The three lowest D levels of three bosons on a centre of charge 4, by Lehmann's method

Three identical spinless bosons of unit mass and charge −1 move around a fixed charge Z = 4. In the continuum and in atomic units, H = Σᵢ(pᵢ²/2 − 4/rᵢ) + Σᵢ<ⱼ 1/rᵢⱼ. The sector D has L = 2 and even parity, with multiplets at E₁ ≤ E₂ ≤ …. Enclose E₁, E₂ and E₃.

Bounds and ranges are rounded outwards (lower ends down, upper ends up), with c and η rounded up. Gaps and the last table's ranges come from the printed numbers.

For a large nuclear charge Z, first-order perturbation theory gives:
order as Z → ∞ | configuration | energy | at Z = 4
1 | 1s²3d | −(19/18)Z² + 0.8475Z | −13.50
2 | 1s²4d | −(33/32)Z² + 0.7502Z | −13.50
3 | 1s²5d | −(51/50)Z² + 0.7051Z | −13.50
4 | 1s²6d | −(73/72)Z² + 0.6806Z | −13.50

Lehmann's method needs a proved count of the D levels below some ρ. Bazley's inequality 1/r₁₂ ≥ P(P r₁₂ P)⁻¹P gives solvable Hamiltonians below H, where P projects on pairs from a set of hydrogenic and compact Slater-type orbitals. All omitted orbitals of each l are lowered to the first of them (marked ≥) and feel no repulsion, so the lowest state that uses one is infinitely degenerate, and caps every bound.
orbitals | states | cap (core + omitted orbitals) | E₁ ≥ | E₂ ≥ | E₃ ≥ | E₄ ≥
no repulsion | – | – | −16.8889 | −16.5 | −16.32 | −16.2223
1s, 3d–6d | 74 | S + ≥7d at −14.3348 | −14.3964 | −14.3348 | −14.3348 | −14.3348
1s, 3d–10d + 25 compact | 7653 | S + ≥11d at −13.7447 | −13.9032 | −13.8045 | −13.7590 | −13.7447
1s, 3d–11d + 25 compact | 8612 | S + ≥12d at −13.7341 | −13.9032 | −13.8045 | −13.7590 | −13.7344
1s, 3d–11d, 4f + 25 compact | 9397 | S + ≥12d at −13.7341 | −13.9022 | −13.8044 | −13.7590 | −13.7343

From above, 500 Gaussians exp(−Σ aᵢⱼ rᵢ·rⱼ) times (uₓ + iu_y)(vₓ + iv_y), with u and v linear in the rᵢ, projected on D, give E₁ ≤ −13.877946, E₂ ≤ −13.78063 and E₃ ≤ −13.73559. E₁ and E₂ are at least 0.073 apart; E₂ and E₃ are at least 0.021 apart; E₃ and E₄ are at least 0.0012 apart. So exactly three levels lie below ρ = −13.7343.

If (H − x)(H − ρ)/(H + c) is negative on a j-dimensional trial space, with H + c > 0, at least j levels lie between x and ρ. For normalized Ritz vectors ψᵢ with values Uᵢ, the inverse is needed only on Rᵢ = (H − Uᵢ)ψᵢ, and only from above (Goerisch). Split H into kinetic and potential energy, T + V. In this sector H ≥ −13.9022, so a dilation gives 0.9T + V ≥ −13.9022/0.9. Hence H + c ≥ 0.1(T + 4) for c = 15.85 ≥ 0.1 × 4 + 13.9022/0.9. Heat kernels then give a matrix η ≥ ⟨Rᵢ,(T + 4)⁻¹Rⱼ⟩. As (ρ + c)/0.1 ≤ 21.2, level i loses about 21.2ηᵢᵢ/(ρ − Uᵢ) while that is well below the spacings. Otherwise a higher vector's loss can drag down the levels beneath it. The proved bounds solve the whole 3×3 problem, in ball arithmetic.
20 Gaussians (2.3 s): U = −13.8537, −13.7597, −13.7126. The last isn't below ρ, so this count gives no lower bound.
60 Gaussians (7.0 s):
  U₁ = −13.8769, ‖R₁‖² = 13.7, η₁₁ = 9.90×10⁻⁴, proved E₁ ≥ −15.79
  U₂ = −13.7795, ‖R₂‖² = 13.5, η₂₂ = 9.27×10⁻⁴, proved E₂ ≥ −14.139
  U₃ = −13.734593, ‖R₃‖² = 13.4, η₃₃ = 8.69×10⁻⁴, proved E₃ ≥ −13.998
200 Gaussians (38 s):
  U₁ = −13.8779, ‖R₁‖² = 2.55, η₁₁ = 2.08×10⁻⁵, proved E₁ ≥ −14.087
  U₂ = −13.7806, ‖R₂‖² = 2.09, η₂₂ = 1.96×10⁻⁵, proved E₂ ≥ −13.881
  U₃ = −13.73557, ‖R₃‖² = 3.34, η₃₃ = 2.54×10⁻⁵, proved E₃ ≥ −13.7882
500 Gaussians (190 s):
  U₁ = −13.877946, ‖R₁‖² = 0.559, η₁₁ = 1.81×10⁻⁶, proved E₁ ≥ −13.878220
  U₂ = −13.78063, ‖R₂‖² = 0.553, η₂₂ = 2.28×10⁻⁶, proved E₂ ≥ −13.78266
  U₃ = −13.73559, ‖R₃‖² = 0.547, η₃₃ = 2.71×10⁻⁶, proved E₃ ≥ −13.7778

Lower bounds with 500 Gaussians, and gaps relative to binding energies of about 0.222, 0.125 and 0.0800:
method | E₁ | E₂ | E₃
comparison Hamiltonian | −13.9022 (11%) | −13.8044 (19%) | −13.7590 (29%)
Lehmann without the weight 1/(H + c) | −435 (190000%) | −25.9 (9700%) | −17.62 (4900%)
one vector, ρ = the next comparison level | −13.878448 (0.23%) | −13.78283 (1.8%) | −13.7788 (54%)
one vector, ρ = the bound just proved for the level above | −13.878459 (0.23%) | −13.8060 (20%) | −13.7788 (54%)
all three vectors together | −13.878220 (0.12%) | −13.78266 (1.6%) | −13.7778 (53%)
For E₁, moving ρ from −13.8044 to −13.7343 by including the higher vectors narrows the gap by a factor of 1.8.

The D continuum starts at the lowest S level of two bosons, which a separate calculation puts in [−13.65557, −13.65556]. The best enclosures follow, with each binding energy also written as 2/ν². The last two columns are the trial states', and uncertified.
i | Eᵢ | Eᵢ − E₁ | binding | ν | ⟨Σrᵢ⟩ | repulsion
1 | [−13.878220, −13.877946] | 0 | [0.22237, 0.22266] | [2.9970, 2.9991] | 6.07 | 2.635
2 | [−13.78266, −13.78063] | [0.0952, 0.0976] | [0.1250, 0.1271] | [3.966, 4.000] | 11.3 | 2.441
3 | [−13.7590, −13.73559] | [0.118, 0.143] | [0.080, 0.104] | [4.38, 5.01] | 18.1 | 2.351